Effective mass along ∇x from the ground state's density, in a hexagonal lattice with space group P6cc

In the infinite continuum, H = −∇² + (∇²√ρ)/√ρ has ground state √ρ, where

ρ = 1 + 0.6 C₁ + 0.1 C₂
C₁ = sin 2z
C₂ = [cos(3x − 2y) − cos(3x − y) − cos(2x − 3y) + cos(2x + y) + cos(x − 3y) − cos(x + 2y)] cos z

The coordinates are the phases of the reciprocal basis vectors, in which ∇² = ∂x² + ∂x∂y + ∂y² + 0.5∂z². For small k along ∇x the lowest band is φ|k|². Bound φ = m/m*, which is also a mean-field condensate's superfluid fraction at this density.

Bounds and percentage ranges are rounded outwards (lower limits down, upper ones up). Percentages come from the printed numbers.

For periodic u, the state √ρ exp(iκ(x + u)) has energy κ²J, where J = ⟨ρ|∇(x + u)|²⟩ is a mean over the cell. The best u is exact to order κ², so φ = min J. Subdividing the cell proves 0.11 ≤ ρ ≤ 1.89, so φ ≥ 0.11. By Cauchy–Schwarz, any conserved current also gives a lower bound. A uniform one gives φ ≥ 1/⟨1/ρ⟩ ≥ 0.75. At fixed x, ρ averages to 1, so no u(x) improves on φ ≤ 1.

Any u has a residual r = ∇·ρ∇(x + u), and correcting it would lower J by exactly ⟨r (−∇·ρ∇)⁻¹ r⟩. Replacing ρ there by its extremes puts the minimum between J − R/0.11 and J − R/1.89, where R = ⟨r (−∇²)⁻¹ r⟩. These 25 waves are needed, with −∇²f = tf:

wave | t | mean square
f₁ = sin(3x − y) cos z − sin(2x + y) cos z | 7.5 | 1/2
f₂ = sin(3x − 2y) cos z − sin(x + 2y) cos z | 7.5 | 1/2
f₃ = sin(2x − 3y) cos z + sin(x − 3y) cos z | 7.5 | 1/2
f₄ = sin y + sin(x − y) | 1 | 1
f₅ = sin y cos 2z + sin(x − y) cos 2z | 3 | 1/2
f₆ = sin(3x − 2y) + sin(x + 2y) | 7 | 1
f₇ = sin(2x − 3y) − sin(x − 3y) | 7 | 1
f₈ = sin(3x − y) sin z − sin(2x + y) sin z | 7.5 | 1/2
f₉ = sin(3x − 2y) cos 2z + sin(x + 2y) cos 2z | 9 | 1/2
f₁₀ = sin(2x − 3y) cos 2z − sin(x − 3y) cos 2z | 9 | 1/2
f₁₁ = sin(3x − y) sin 3z − sin(2x + y) sin 3z | 11.5 | 1/2
f₁₂ = sin(4x − 2y) + sin(2x + 2y) | 12 | 1
f₁₃ = sin(4x − 2y) cos 2z + sin(2x + 2y) cos 2z | 14 | 1/2
f₁₄ = sin 4y + sin(4x − 4y) | 16 | 1
f₁₅ = sin 4y cos 2z + sin(4x − 4y) cos 2z | 18 | 1/2
f₁₆ = sin(5x − y) + sin(4x + y) | 21 | 1
f₁₇ = sin(5x − 4y) + sin(x + 4y) | 21 | 1
f₁₈ = sin(5x − y) cos 2z + sin(4x + y) cos 2z | 23 | 1/2
f₁₉ = sin(5x − 4y) cos 2z + sin(x + 4y) cos 2z | 23 | 1/2
f₂₀ = sin 5x | 25 | 1/2
f₂₁ = sin(6x − 3y) + sin(3x + 3y) | 27 | 1
f₂₂ = sin 5x cos 2z | 27 | 1/4
f₂₃ = sin(6x − 2y) + sin(4x + 2y) | 28 | 1
f₂₄ = sin(6x − 3y) cos 2z + sin(3x + 3y) cos 2z | 29 | 1/2
f₂₅ = sin(6x − 2y) cos 2z + sin(4x + 2y) cos 2z | 30 | 1/2

∇x·∇C₁ = 0 and ∇x·∇C₂ = 2.5 f₁ − 2 f₂ + 0.5 f₃. So u = 0 has r = 0.25 f₁ − 0.2 f₂ + 0.05 f₃ and R = 0.25²×(1/2)/7.5 + 0.2²×(1/2)/7.5 + 0.05²×(1/2)/7.5 ≈ 0.007000, giving 0.9363 ≤ φ ≤ 0.9963. Next vary u in f₁.

−∇·(C₁∇f₁) = (13/4) f₈ + (17/4) f₁₁
−∇·(C₂∇f₁) = (1/8) f₄ + (3/8) f₅ − (7/8) f₆ − (7/8) f₇ − (9/8) f₉ − (9/8) f₁₀ + (3/2) f₁₂ + (7/4) f₁₃ + 2 f₁₄ + (9/4) f₁₅ − (21/8) f₁₆ − (21/8) f₁₇ − (23/8) f₁₈ − (23/8) f₁₉ + (25/4) f₂₀ + (27/8) f₂₁ + (27/4) f₂₂ − (7/2) f₂₃ + (29/8) f₂₄ − (15/4) f₂₅

With coefficient c₁, J = 1 − 0.25 c₁ + 3.75 c₁². Near its minimum, u = 0.033 f₁ has J ≈ 0.9958 and
r = 0.0025 f₁ − 0.2 f₂ + 0.05 f₃ − 0.0004125 f₄ − 0.0012375 f₅ + 0.0028875 f₆ + 0.0028875 f₇ − 0.06435 f₈ + 0.0037125 f₉ + 0.0037125 f₁₀ − 0.08415 f₁₁ − 0.00495 f₁₂ − 0.005775 f₁₃ − 0.0066 f₁₄ − 0.007425 f₁₅ + 0.0086625 f₁₆ + 0.0086625 f₁₇ + 0.0094875 f₁₈ + 0.0094875 f₁₉ − 0.020625 f₂₀ − 0.0111375 f₂₁ − 0.022275 f₂₂ + 0.01155 f₂₃ − 0.0119625 f₂₄ + 0.012375 f₂₅.
Then R ≈ 0.00347 (its largest parts being 77% from f₂, 8.9% from f₁₁ and 8.0% from f₈), so 0.964 ≤ φ ≤ 0.994. The best u has the symmetry of ∇x·∇ρ, and all such waves up to a cutoff give:

symmetrized waves in u | J ≤ | φ ≥ | φ ≤ | width/(1 − φ) | time
38 with t ≤ 7.5 | 0.9925 | 0.9855 | 0.9921 | 77% | 2 ms
88 with t ≤ 13.5 | 0.9918 | 0.9898 | 0.9917 | 22% | 3 ms
194 with t ≤ 23.5 | 0.99161 | 0.99060 | 0.99155 | 11% | 9 ms
270 with t ≤ 29 | 0.99149 | 0.99106 | 0.99147 | 4.8% | 11 ms

So 1.00860 ≤ m*/m ≤ 1.00903. The table's percentages take 1 − φ as 0.00853. Second order in ρ − 1 gives 1 − 0.007000, which is provably too high, by 17% to 22% of 1 − φ. Along ∇z, φ lies in [0.79667, 0.79671], so that direction is heavier.

Changing the modulation gives:

ρ | second order | certified φ
1 + 0.3 C₁ + 0.05 C₂ | 0.99825 | [0.99817, 0.99818]
1 + 0.1 C₂ | 0.99300 | [0.99289, 0.99290]
1 + 0.6 C₁ | 1 | 1